The critical coupling of a finite-range well in three dimensions

(a) A particle in three dimensions has H = p² − λv, with ħ = 1, v = (1 − r)(1 + 2r) for r < 1 and v = 0 beyond. Enclose the coupling λ₁ above which it has a negative level.
(b) As in (a), with v = (1 − r)(1 + 3r) in place of (1 − r)(1 + 2r).

Bounds are rounded outwards (lower ones down, upper ones up), and β is rounded up. Gaps and percentages come from the rounded numbers as printed.

(a) The lowest state f is radial. Here ∇²f = f″ + 2f′/r, with weight r². At zero energy f ∝ 1/r outside, so f′(1) = −f(1). Let G invert f ↦ −∇²f; here Grⁿ = (n + 3 − rⁿ⁺²)/((n + 2)(n + 3)). Then 1/λ₁ is the top eigenvalue of the positive Birman–Schwinger operator K = Gv. The trace of K is (Gv)(0) = 1/2 + 1/3 − 1/2 = 1/3, so λ₁ ≥ 3.

For f > 0 and g = Kf, −∇²g = vf, so Barta's inequality and the Rayleigh quotient of g give inf f/g ≤ λ₁ ≤ ∫vfg/∫vg². Integrals use ∫rⁿ = 1/(n + 3) with the weight.

With f = 1, vf = 1 + r − 2r² and g = (1/60)h, where h = 20 − 10r² − 5r³ + 6r⁴.
  (20 − 10r² − 5r³ + 6r⁴)(f/g − 3) = 30r² + 15r³ − 18r⁴ = r²(1 − r)(3 + 18r) + 27r² ≥ 0
  ∫vfh = 20/3 + 5 − 10 − 5/2 + 3 + 2 − 4/3 = 17/6
  ∫vh² = 400/3 + 100 − 240 − 100 + 940/7 + 105 − 75 − 71/2 + 166/11 + 13 − 72/13 = 268297/6006
So λ₁ ≥ 3 and λ₁ ≤ 60·(17/6)/(268297/6006) < 3.8056.

By the trace, K's other eigenvalues are at most 1/3 − 268297/1021020 ≤ 0.071 = β. This f has ∫vf² = 1/3 + 1/4 − 2/5 = 11/60, and Temple's inequality for K gives λ₁ ≥ (∫vfg − β∫vf²)/(∫vg² − β∫vfg) = (17/360 − 0.071·(11/60))/(268297/21621600 − 0.071·(17/360)) > 3.7771.

So 3.7771 ≤ λ₁ ≤ 3.8056, a gap of 0.75% of λ₁ itself. Numerically (uncertified) λ₁ ≈ 3.79663. On the same scale the lower bounds 3.0000, 3.0000 and 3.7771 miss it by 21%, 21% and 0.51%, and the upper by 0.24%.

(b) The trace of K is (Gv)(0) = 1/2 + 2/3 − 3/4 = 5/12, so λ₁ ≥ 12/5 = 2.4.

With f = 1, vf = 1 + 2r − 3r² and g = (1/60)h, where h = 25 − 10r² − 10r³ + 9r⁴.
  (25 − 10r² − 10r³ + 9r⁴)(f/g − 12/5) = 24r² + 24r³ − 108r⁴/5 = r³(24 − 108r/5) + 24r² ≥ 0
  ∫vfh = 25/3 + 25/2 − 17 − 5 + 19/7 + 6 − 3 = 191/42
  ∫vh² = 625/3 + 625/2 − 475 − 250 + 150 + 350 − 1330/9 − 94 − 39/11 + 117/2 − 243/13 = 116239/1287
So λ₁ ≥ 12/5 = 2.4 and λ₁ ≤ 60·(191/42)/(116239/1287) < 3.0211.

By the trace, K's other eigenvalues are at most 5/12 − 813673/2458170 ≤ 0.086 = β. This f has ∫vf² = 1/3 + 1/2 − 3/5 = 7/30, and Temple's inequality for K gives λ₁ ≥ (∫vfg − β∫vf²)/(∫vg² − β∫vfg) = (191/2520 − 0.086·(7/30))/(116239/4633200 − 0.086·(191/2520)) > 3.0009.

So 3.0009 ≤ λ₁ ≤ 3.0211, a gap of 0.67% of λ₁ itself. Numerically (uncertified) λ₁ ≈ 3.01463. On the same scale the lower bounds 2.4000, 2.4000 and 3.0009 miss it by 20%, 20% and 0.46%, and the upper by 0.21%.